Handy–Bessis bounds for the double well x⁸ + x⁶ − 6x⁴

A particle on the whole line has H = ½p² + V, with V = x⁸ + x⁶ − 6x⁴ and ħ = m = 1. V has local minima of −5.17 at x ≈ ±1.18; a local maximum of 0 at x = 0. Bound the lowest level, E₀.

Bounds, including derived ones, are rounded outwards (lower ones down, upper ones up). Widths come from the printed numbers.

The lowest state has no node, so μₜ = ∫xᵗψ dx are the moments of a positive measure. For a test function h, (H − E)h = R with
  R = −0.5h″ + (x⁸ + x⁶ − 6x⁴ − E)h.
At E = E₀, ∫Rψ dx = 0. Taking h = xᵗ for even t gives
  μₜ₊₈ + μₜ₊₆ − 6μₜ₊₄ − Eμₜ − 0.5t(t − 1)μₜ₋₂ = 0
With μ₀ = 1, in terms of E, μ₂, μ₄ and μ₆,
  μ₈ = E + 6μ₄ − μ₆
  μ₁₀ = 1 − E + Eμ₂ − 6μ₄ + 7μ₆
  μ₁₂ = −1 + 7E + 6μ₂ − Eμ₂ + 42μ₄ + Eμ₄ − 13μ₆
  μ₁₄ = 7 − 13E − 6μ₂ + 7Eμ₂ − 63μ₄ − Eμ₄ + 55μ₆ + Eμ₆
  μ₁₆ = −13 + 55E + E² + 42μ₂ − 13Eμ₂ + 315μ₄ + 13Eμ₄ − 105μ₆ − 2Eμ₆

Their Hankel matrix must be positive. For instance,
  μ₄μ₈ − μ₆² = Eμ₄ + 6μ₄² − μ₄μ₆ − μ₆² ≥ 0
  μ₆μ₁₀ − μ₈² = −E² − 12Eμ₄ + μ₆ + Eμ₆ + Eμ₂μ₆ − 36μ₄² + 6μ₄μ₆ + 6μ₆² ≥ 0
Where that fails, some h has R > 0, which the integral above forbids at E₀. At E = −2,
  h = x¹² − 40x¹⁰ + 700x⁸ − 2700x⁶ + 2300x⁴ + 1700x² + 1370
  h″ = 132x¹⁰ − 3600x⁸ + 39200x⁶ − 81000x⁴ + 27600x² + 3400
  R = x²⁰ − 39x¹⁸ + 654x¹⁶ − 1760x¹⁴ − 4598x¹² + 20054x¹⁰ − 7530x⁸ − 33830x⁶ + 36880x⁴ − 10400x² + 1040
R is positive, with minimum 75 at x ≈ ±1.10. As h > 0 too, the local energy E + R/h exceeds E, and E₀ > −2 (Barta).
At E = −0.7,
  h = x¹⁰ − 8.4x⁸ + 22x⁶ − 13x⁴ − 9x² − 11
  h″ = 90x⁸ − 470.4x⁶ + 660x⁴ − 156x² − 18
  R = x¹⁸ − 7.4x¹⁶ + 7.6x¹⁴ + 59.4x¹² − 153.3x¹⁰ + 7.12x⁸ + 293.6x⁶ − 273.1x⁴ + 71.7x² + 1.3
R is positive, with minimum 1.2 at x ≈ ±0.793. Here h changes sign at x ≈ ±1.64. Kept only where h < 0, so that hR < 0, the test function is a trial state of energy below E, so E₀ < −0.7.
The table has the best bounds found as more moments are used, each with an exactly checked h. Diagonalization guides the search for E. The interval's width is relative to the first excitation energy, E₁ − E₀ ≈ 0.337.

moments up to | largest parity block | E₀ | width | seconds
x⁸ | 3 | ≥ −5.21 | — | 0.03
x¹⁰ | 3 | ≥ −5.21 | — | 0.03
x¹² | 4 | ≥ −5.01 | — | 0.04
x¹⁴ | 4 | [−2.82, 0.58] | 10 | 0.04
x¹⁶ | 5 | [−2.03, 0.14] | 6.4 | 0.04
x²⁰ | 6 | [−1.73, −0.86] | 2.6 | 0.05
x²⁴ | 7 | [−1.31, −1.11] | 0.59 | 0.06
x²⁸ | 8 | [−1.233, −1.193] | 0.12 | 0.07
x³² | 9 | [−1.222, −1.2123] | 0.029 | 0.09
x⁴⁰ | 11 | [−1.21518, −1.21473] | 0.0013 | 0.1

Any positive factor may multiply both the measure and the test function, which changes the recursion. With moments up to x²⁸, and factors scaled to the diagonalized state's size:

factor | E₀ | width
exp(−0.1x²) | [−1.237, −1.196] | 0.12
exp(−0.3x²) | [−1.245, −1.199] | 0.14
exp(−0.8x²) | [−1.238, −1.206] | 0.095
exp(−0.05x⁴) | [−1.233, −1.202] | 0.092
exp(−0.13x⁴) | [−1.228, −1.2119] | 0.048
exp(−0.3x⁴) | [−1.2159, −1.2127] | 0.0095

With the factor exp(−0.3x⁴),
  R = −0.5h″ + 1.2x³h′ + (x⁸ + 0.28x⁶ − 6x⁴ + 1.8x² − E)h
  μₜ₊₈ + 0.28μₜ₊₆ − 6μₜ₊₄ + 0.6(2t + 3)μₜ₊₂ − Eμₜ − 0.5t(t − 1)μₜ₋₂ = 0
At E = −1.3,
  h = x¹⁰ − 5x⁸ + 4x⁶ + 3.2x⁴ + 11x² + 8.7
  h′ = 10x⁹ − 40x⁷ + 24x⁵ + 12.8x³ + 22x
  h″ = 90x⁸ − 280x⁶ + 120x⁴ + 38.4x² + 22
  R = x¹⁸ − 4.72x¹⁶ − 3.4x¹⁴ + 48.12x¹² − 67.804x¹⁰ − 22.92x⁸ + 102.756x⁶ − 61.84x⁴ + 10.76x² + 0.31
R is positive, with minimum 0.18 at x ≈ ±0.664. Also h > 0, so E₀ > −1.3.
At E = −1.203,
  h = x¹⁴ − 8.6x¹² + 23x¹⁰ − 18x⁸ + 17.5x⁶ − 35.8x⁴ − 66.7x² − 55.4
  h′ = 14x¹³ − 103.2x¹¹ + 230x⁹ − 144x⁷ + 105x⁵ − 143.2x³ − 133.4x
  h″ = 182x¹² − 1135.2x¹⁰ + 2070x⁸ − 1008x⁶ + 525x⁴ − 429.6x² − 133.4
  R = x²² − 8.32x²⁰ + 14.592x¹⁸ + 58.64x¹⁶ − 263.657x¹⁴ + 293.1542x¹² + 208.345x¹⁰ − 758.43x⁸ + 673.4605x⁶ − 253.3074x⁴ + 34.8399x² + 0.0538
R is positive, with minimum 0.054 at x = 0. Here h changes sign at x ≈ ±1.84, so E₀ < −1.203.

moments up to | E₀ with this factor | width | seconds
x⁸ | ≥ −4.83 | — | 0.02
x¹⁰ | [−2.58, 0.43] | 8.9 | 0.03
x¹² | [−2.56, −0.02] | 7.5 | 0.03
x¹⁴ | [−2.56, −0.91] | 4.9 | 0.03
x¹⁶ | [−1.66, −0.91] | 2.2 | 0.04
x²⁰ | [−1.265, −1.12] | 0.43 | 0.05
x²⁴ | [−1.229, −1.207] | 0.065 | 0.05
x²⁸ | [−1.2159, −1.2127] | 0.0095 | 0.06
x³² | [−1.21510, −1.21468] | 0.0012 | 0.08
x⁴⁰ | [−1.2148189, −1.2148122] | 2.0×10⁻⁵ | 0.1

E₀ is concave in the coefficient of x⁸ in V, with slope ⟨x⁸⟩. The same method gives E₀ ≥ −1.2365609 at 0.99 and E₀ ≥ −1.1935502 at 1.01. The chords to E₀ ≤ −1.2148122 at 1 put ⟨x⁸⟩ in [2.126, 2.175], and diagonalization gives 2.150.

Let E* be the lowest level for odd states. With test functions x exp(−0.3x⁴) h,
  R = −0.5h″ + (1.2x³ − x⁻¹)h′ + (x⁸ + 0.28x⁶ − 6x⁴ + 3x² − E)h
  μₜ₊₈ + 0.28μₜ₊₆ − 6μₜ₊₄ + 0.6(2t + 5)μₜ₊₂ − Eμₜ − 0.5t(t + 1)μₜ₋₂ = 0
  μ₈ = E − 3μ₂ + 6μ₄ − 0.28μ₆
  μ₁₀ = (1875 − 175E + 525μ₂ + 625Eμ₂ − 4425μ₄ + 3799μ₆)/625
  μ₁₂ = (−13125 + 94975E − 128675μ₂ − 4375Eμ₂ + 593475μ₄ + 15625Eμ₄ − 174718μ₆)/15625
At E = −0.96,
  h = x¹⁰ − 3x⁸ − 6x⁶ + 14x⁴ + 8.6x² + 35.3
  h′ = 10x⁹ − 24x⁷ − 36x⁵ + 56x³ + 17.2x
  h″ = 90x⁸ − 168x⁶ − 180x⁴ + 168x² + 17.2
  R = x¹⁸ − 2.72x¹⁶ − 12.84x¹⁴ + 45.32x¹² + 11.68x¹⁰ − 165.372x⁸ + 169.724x⁶ − 25.92x⁴ − 25.844x² + 8.088
R is positive, with minimum 0.43 at x ≈ ±0.668. Also h > 0, so E* > −0.96.
At E = −0.83,
  h = x¹² − 10x¹⁰ + 30x⁸ − 18.6x⁶ − 7x⁴ − 33x² − 89.4
  h′ = 12x¹¹ − 100x⁹ + 240x⁷ − 111.6x⁵ − 28x³ − 66x
  h″ = 132x¹⁰ − 900x⁸ + 1680x⁶ − 558x⁴ − 84x² − 66
  R = x²⁰ − 9.72x¹⁸ + 21.2x¹⁶ + 67.2x¹⁴ − 341.378x¹² + 368.34x¹⁰ + 328.54x⁸ − 977.07x⁶ + 742.99x⁴ − 225.59x² + 24.798
R is positive, with minimum 0.31 at x ≈ ±1.00. Here h changes sign at x ≈ ±1.87, so E* < −0.83.
Moments up to x⁴⁰ put E* in [−0.8776308, −0.8776268], and E* − E₀ in [0.3371814, 0.3371921].